An electron and a repulsive charge in a hard sphere with a cubic field

In atomic units and without spin, H = ½p² + 1/r − 10(x⁴ + y⁴ + z⁴ − 3x²y² − 3y²z² − 3z²x²) in the continuum ball r < 1, with ψ = 0 at its wall. Enclose E, the lowest level with L_z ≡ 1 mod 4 and odd parity in z. Levels are counted within that sector.

Bounds are rounded outwards (lower ones and floors down, upper ones up). Gaps come from the printed numbers.

Split off U = −10(x⁴ + y⁴ + z⁴ − 3x²y² − 3y²z² − 3z²x²), which is at least −10 in the ball. The rest separates, and local energies bound its first levels:
level | orbital (m) | at least | with U = −10
1 | 3d (1) | 18.23 | 8.23
2 | 5g (−3) | 34.91 | 24.91
3 | 5g (1) | 34.91 | 24.91
4 | 4d (1) | 43.38 | 33.38
5 | 7i (−3) | 56.60 | 46.60

Try f = r²(1 − r)Y(2, 1), where Y(ℓ, m) are normalized spherical harmonics with Condon–Shortley signs.
  (x⁴ + y⁴ + z⁴ − 3x²y² − 3y²z² − 3z²x²)Y(2, 1) = r⁴[−(4/21)Y(2, 1) + (5√6/231)Y(4, 1) − (5√42/231)Y(4, −3) + (5√30030/6006)Y(6, 5) + (5√455/429)Y(6, 1) + (0.033693)Y(6, −3)], and ⟨r⁴⟩ = 42/143.
With ⟨½p²⟩ = 18 and ⟨1/r⟩ = 3/2, E ≤ 18 + 1.5 + 80/143 ≤ 20.06, and the variance is 133.4. Temple's bound E ≥ ⟨H⟩ − variance/(ρ − ⟨H⟩) needs a floor ρ under level 2 but above ⟨H⟩, and 24.91 is one.

To raise it, replace U by sU − 10(1 − s), so that every level rises with s. A floor ρ for one level then stays valid at larger s. There, each negative root of (H − ρ)v = μ(H − ρ)²v in a basis gives a floor ρ + 1/μ for one of the levels below (Lehmann). With 168 polynomials, and each s chosen beforehand from their Ritz values:
s | floor used | new floors, from level 1 | seconds, given the matrices
1 | 46.60 for level 5 | 18.64, 34.48, 35.59, 43.75 | 0.009
With ρ = 34.48 as the floor for level 2, the single function f gives about 20.059 − 133.4/14.42, so E ≥ 10.8. Two orthogonal functions, each normalized, do better:
function | row of H | row of H² | coefficient
r²(1 − r)Y(2, 1) | 20.0594, 6.4989 | 535.797, 835.934 | 30
r²(1 − r)(r − 7/10)Y(2, 1) | 6.4989, 50.5680 | 835.934, 4228.798 | −7
That mixture has ⟨H⟩ ≈ 17801.754/949 ≈ 18.7584, ⟨H²⟩ ≈ 338336.122/949 ≈ 356.519 and variance 4.64, so 18.46 ≤ E ≤ 18.76.

Lehmann's lower bound is Temple's for the best mixture. Here it and Ritz's upper bound use polynomials in r, x, y and z that vanish at the wall, and Δ ≈ 15.8 is the distance to level 2.
degree | functions | Lehmann from 24.91 | Lehmann from 34.48 | Ritz | gap/Δ | seconds, given the matrices
3 | 1 | −8 | 10.8 | 20.1 | 0.59 | 0.003
4 | 2 | 18.05 | 18.47 | 18.74 | 0.017 | 0.004
5 | 5 | 18.30 | 18.53 | 18.68 | 0.0095 | 0.004
6 | 8 | 18.54 | 18.614 | 18.658 | 0.0028 | 0.003
7 | 14 | 18.578 | 18.621 | 18.645 | 0.0015 | 0.005
9 | 30 | 18.63980 | 18.64011 | 18.64031 | 1.3e-5 | 0.004
11 | 55 | 18.640213 | 18.640259 | 18.640288 | 1.8e-6 | 0.006
13 | 91 | 18.64028524 | 18.640285345 | 18.640285413 | 4.3e-9 | 0.008

The best function has ⟨x⁴ + y⁴ + z⁴ − 3x²y² − 3y²z² − 3z²x²⟩ ≈ −0.0375 (f has −0.0559), and its largest weights are 0.99901 on Y(2, 1), 4.7e-4 on Y(4, −3), 3.4e-4 on Y(6, 1), 1.1e-4 on Y(6, 5) and 6.7e-5 on Y(4, 1) (uncertified).

Scaling the applied field:
factor | steps in s | level 2's floor before | after | lower | upper
0.1 | 0 | 33.91 | 33.91 | 18.2781 | 18.2782
0.3 | 1 | 31.91 | 34.79 | 18.3628 | 18.3629
0.7 | 1 | 27.91 | 34.62 | 18.5249 | 18.5250
1 | 1 | 24.91 | 34.48 | 18.6402 | 18.6403
1.3 | 2 | 21.91 | 34.33 | 18.7502 | 18.7503